Consistent marginals for the spin-1 XYZ chain with a field along z and biquadratic exchange

Each site n ∈ ℤ has a spin Sₙ of length 1 (ħ = 1), and

H = Σₙ [−SˣₙSˣₙ₊₁ − 0.25 SʸₙSʸₙ₊₁ − 1.5 SᶻₙSᶻₙ₊₁ − 2 Sᶻₙ + 0.2 (Sₙ·Sₙ₊₁)²].

Bound the ground-state energy per site, e, by requiring a cluster's density matrix to look translation invariant.

Gaps and percentages come from the printed, rounded numbers, unless stated otherwise.

On S₁S₂S₃, sharing each term equally among its copies gives

K = −(1/2) (Sˣ₁Sˣ₂ + Sˣ₂Sˣ₃) − (1/8) (Sʸ₁Sʸ₂ + Sʸ₂Sʸ₃) − (3/4) (Sᶻ₁Sᶻ₂ + Sᶻ₂Sᶻ₃) − (2/3) (Sᶻ₁ + Sᶻ₂ + Sᶻ₃) + (1/10) [(S₁·S₂)² + (S₂·S₃)²],

whose translates add up to H. The sectors of K begin at −3.325704 for even parity of the number of steps down from all spins up and −2.138 for odd. So e ≥ −3.32571 (bounds are verified and rounded outwards). Averaged over translations, the true state has the same reduced density matrix (marginal) on S₁S₂ and S₂S₃, and minimizing ⟨K⟩ under that condition raises the bound to −3.31958. To see what matters, each row below requires one more operator to have the same mean on all its copies in the cluster. Each was picked for its gain and simplicity, from up to 13 tried at that step. Any last rows that gained almost nothing are left out.

operator | copies' means in the previous optimal density matrix | e ≥ | part of the full gain so far
(Sᶻₙ)² | 0.995, 0.991, 0.995 | −3.31972 | 98%

The multipliers of these conditions add terms that cancel between translates. Rounded, they give the certificate

K′ = −0.5 Sˣ₁Sˣ₂ − 0.5 Sˣ₂Sˣ₃ − 0.125 Sʸ₁Sʸ₂ − 0.125 Sʸ₂Sʸ₃ − 0.75 Sᶻ₁Sᶻ₂ − 0.75 Sᶻ₂Sᶻ₃ − 0.75 Sᶻ₁ − 0.5 Sᶻ₂ − 0.75 Sᶻ₃ + 0.1 (S₁·S₂)² + 0.1 (S₂·S₃)² + (Sᶻ₁)² − 2 (Sᶻ₂)² + (Sᶻ₃)².

The sectors of K′ begin at −3.320112 for even parity and −2.888 for odd. So e ≥ −3.32012. The last row's −3.31972 uses the multipliers before rounding, and the full −3.31958 uses all the conditions, in separate certificates.

On S₁…S₄, equal shares give −3.32254, and equal marginals on S₁S₂S₃ and S₂S₃S₄ give −3.31735.

operator | copies' means in the previous optimal density matrix | e ≥ | part of the full gain so far | lost if only this row is dropped (from unrounded values)
SᶻₙSᶻₙ₊₁ | 0.993, 0.989, 0.993 | −3.31832 | 81% | 0.6%
(Sᶻₙ)² | 0.997, 0.995, 0.995, 0.997 | −3.31762 | 95% | 17%
SˣₙSˣₙ₊₁ | 0.051, 0.045, 0.051 | −3.31738 | 99% | 5%

Rounded, the multipliers of these conditions give

K″ = −0.3 Sˣ₁Sˣ₂ − 0.4 Sˣ₂Sˣ₃ − 0.3 Sˣ₃Sˣ₄ − 0.1 Sʸ₁Sʸ₂ − 0.05 Sʸ₂Sʸ₃ − 0.1 Sʸ₃Sʸ₄ − 0.25 Sᶻ₁Sᶻ₂ − Sᶻ₂Sᶻ₃ − 0.25 Sᶻ₃Sᶻ₄ − 0.5 Sᶻ₁ − 0.5 Sᶻ₂ − 0.5 Sᶻ₃ − 0.5 Sᶻ₄ + 0.05 (S₁·S₂)² + 0.1 (S₂·S₃)² + 0.05 (S₃·S₄)² + 0.7 (Sᶻ₁)² − 0.7 (Sᶻ₂)² − 0.7 (Sᶻ₃)² + 0.7 (Sᶻ₄)².

The sectors of K″ begin at −3.317382 for even parity and −3.287 for odd. So e ≥ −3.31739. The last row's −3.31738 uses the multipliers before rounding, and the full −3.31735 uses all the conditions, in separate certificates.

Matrix-product states of bond dimension χ give e ≤ −3.316954 (χ = 2) and −3.316976 (χ = 4 to 32). The best product state found has −3.300000, so the correlation energy is about 0.016976. The table's three lower bounds impose no condition, equal means for the terms of H, and equal marginals. The gap from the third to −3.316976 is given relative to the correlation energy.

cluster | states | no condition | terms of H | marginals | gap | time
S₁S₂ | 9 | −3.341 | −3.341 | −3.341 | 142% | 0.4 s
S₁S₂S₃ | 27 | −3.32571 | −3.3203 | −3.31958 | 15% | 0.03 s
S₁…S₄ | 81 | −3.32254 | −3.31735 | −3.31735 | 2.2% | 0.08 s
S₁…S₅ | 243 | −3.3211 | −3.31714 | −3.317035 | 0.35% | 2 s

Hence −3.317035 ≤ e ≤ −3.316976. The lower bound comes from the marginals on S₁…S₅, by a separate certificate that is not printed. On S₁…S₅, operators outside H close 64% of the gap left at −3.31714.

uncertified mean | optimum on 3 spins | on 5 | trial state
SˣₙSˣₙ₊₁ | 0.056 | 0.047 | 0.046
SʸₙSʸₙ₊₁ | −0.049 | −0.044 | −0.044
SᶻₙSᶻₙ₊₁ | 0.992 | 0.993 | 0.994
Sᶻₙ | 0.994 | 0.996 | 0.996
(Sₙ·Sₙ₊₁)² | 1.001 | 1.001 | 1.001
(Sᶻₙ)² | 0.995 | 0.996 | 0.996

The optimum has entropy under 0.01 bits on S₁S₂S₃ but 0.05 on S₁S₂, a drop that no translation-invariant state can have. On S₁…S₅ the drop is 0.039 bits.

With coefficient g on O = (Sₙ·Sₙ₊₁)², equal marginals within S₁…S₄ and freshly optimized trial states with χ ≤ 16 give:

g | e ≥ | e ≤ | product state | gap | ⟨O⟩ at the optimum | in the trial state
0.1 | −3.41746 | −3.41707 | −3.40000 | 2.3% | 1.001 | 1.001
0.2 | −3.31735 | −3.316976 | −3.300000 | 2.2% | 1.001 | 1.001
0.3 | −3.21725 | −3.21688 | −3.20000 | 2.2% | 1.001 | 1.001
0.4 | −3.11716 | −3.11679 | −3.10000 | 2.2% | 1.001 | 1.001
0.6 | −2.91700 | −2.91664 | −2.90000 | 2.2% | 1.001 | 1.001